Inner projections for two electrons in a three-dimensional trap, with truncated Coulomb repulsion

Two electrons in ℝ³ have H = ½(p₁² + p₂² + r₁² + r₂²) + V in oscillator units, with V = 0.8/(0.5 + r) at distance r. E is the second level with relative angular momentum 2 (a singlet) and an unexcited centre of mass.

Bounds are rounded outwards (lower ones down, upper ones up). Gaps come from the printed numbers.

Write the state as f(r) times the free r² exp(−r²/4). On f, H = 5 + K + V, and means ⟨…⟩ have the weight r⁶ exp(−r²/2). Here Krᵏ = k rᵏ − k(k + 5) rᵏ⁻², so Kr² = −14 + 2r² and Kr³ = −24r + 3r³. Its levels are 0, 2, 4, 6, … ⟨Krᵏ⟩ = 0 and ⟨r⟩ = μ = (16/5)√(2/π) ≈ 2.553231 give ⟨r²⟩ = 7, ⟨r³⟩ = 8μ, ⟨r⁴⟩ = 63, ⟨r⁵⟩ = 80μ, ⟨r⁶⟩ = 693 and ⟨r⁷⟩ = 960μ.

Schwarz's inequality gives V ≥ |g⟩⟨g|/⟨g²/V⟩ for any g. Choosing g = (K − ε)f makes this weaker repulsion solvable: it lifts as many of K's levels above ε as the quadratic form G = ⟨fg⟩ + ⟨g²/V⟩ has negative directions. Try f = 1 − (1/7)r², with Kf = 2 − (2/7)r² and 1/V = (0.5 + r)/0.8:
⟨f²⟩ = ⟨1 − (2/7)r² + (1/49)r⁴⟩ = 1 − 2 + 9/7 = 2/7
⟨(0.5 + r)f²⟩ = ⟨1/2 + r − (1/7)r² − (2/7)r³ + (1/98)r⁴ + (1/49)r⁵⟩ = 1/7 + (17/49)μ.
So G ≈ 1.2858(ε − 2)² − 0.28571(ε − 2), negative from 2.000 to 2.222. Hence E − 5 ≥ 2.222.

At ε = 2.252, one of two levels must be lifted:
f = 1 − 0.119r² − 0.00741r³
g ≈ −0.586 + 0.17784r + 0.029988r² − 0.00554268r³ (used unrounded)
⟨fg⟩ ≈ ⟨−0.586 + 0.17784r + 0.099722r² − 0.02236338r³ − 0.0048863664r⁴ + 0.00043736784r⁵ + 0.000041071259r⁶⟩ ≈ −0.0807130
⟨g²/V⟩ ≈ ⟨0.2146225 + 0.2989772r − 0.26273489r² + 0.0063277575r³ + 0.020782603r⁴ − 0.0015479427r⁵ − 0.00039633391r⁶ + 0.000038401627r⁷⟩ ≈ 0.0806763.
G ≈ −0.0000367 < 0, so E − 5 ≥ 2.252. Bazley's projection on 2, 3, 4, 8 and 16 of K's eigenfunctions gives 2.233, 2.2485, 2.2516, 2.25343 and 2.253605.

Building f from the first n of 1, r², r³, …, with Rayleigh–Ritz in the same, encloses E − 5. Gaps are relative to V's shift of this level, about 0.254.
n | lower | upper | gap | time
3 | 2.2521 | 2.2538 | 0.67% | 9 ms
4 | 2.25339 | 2.25363 | 0.094% | 10 ms
6 | 2.253609 | 2.253621 | 0.0047% | 20 ms
8 | 2.25361915 | 2.25361992 | 0.00030% | 30 ms
12 | 2.2536198961 | 2.2536199031 | 2.8×10⁻⁶% | 60 ms
So 7.2536198961 ≤ E ≤ 7.2536199031.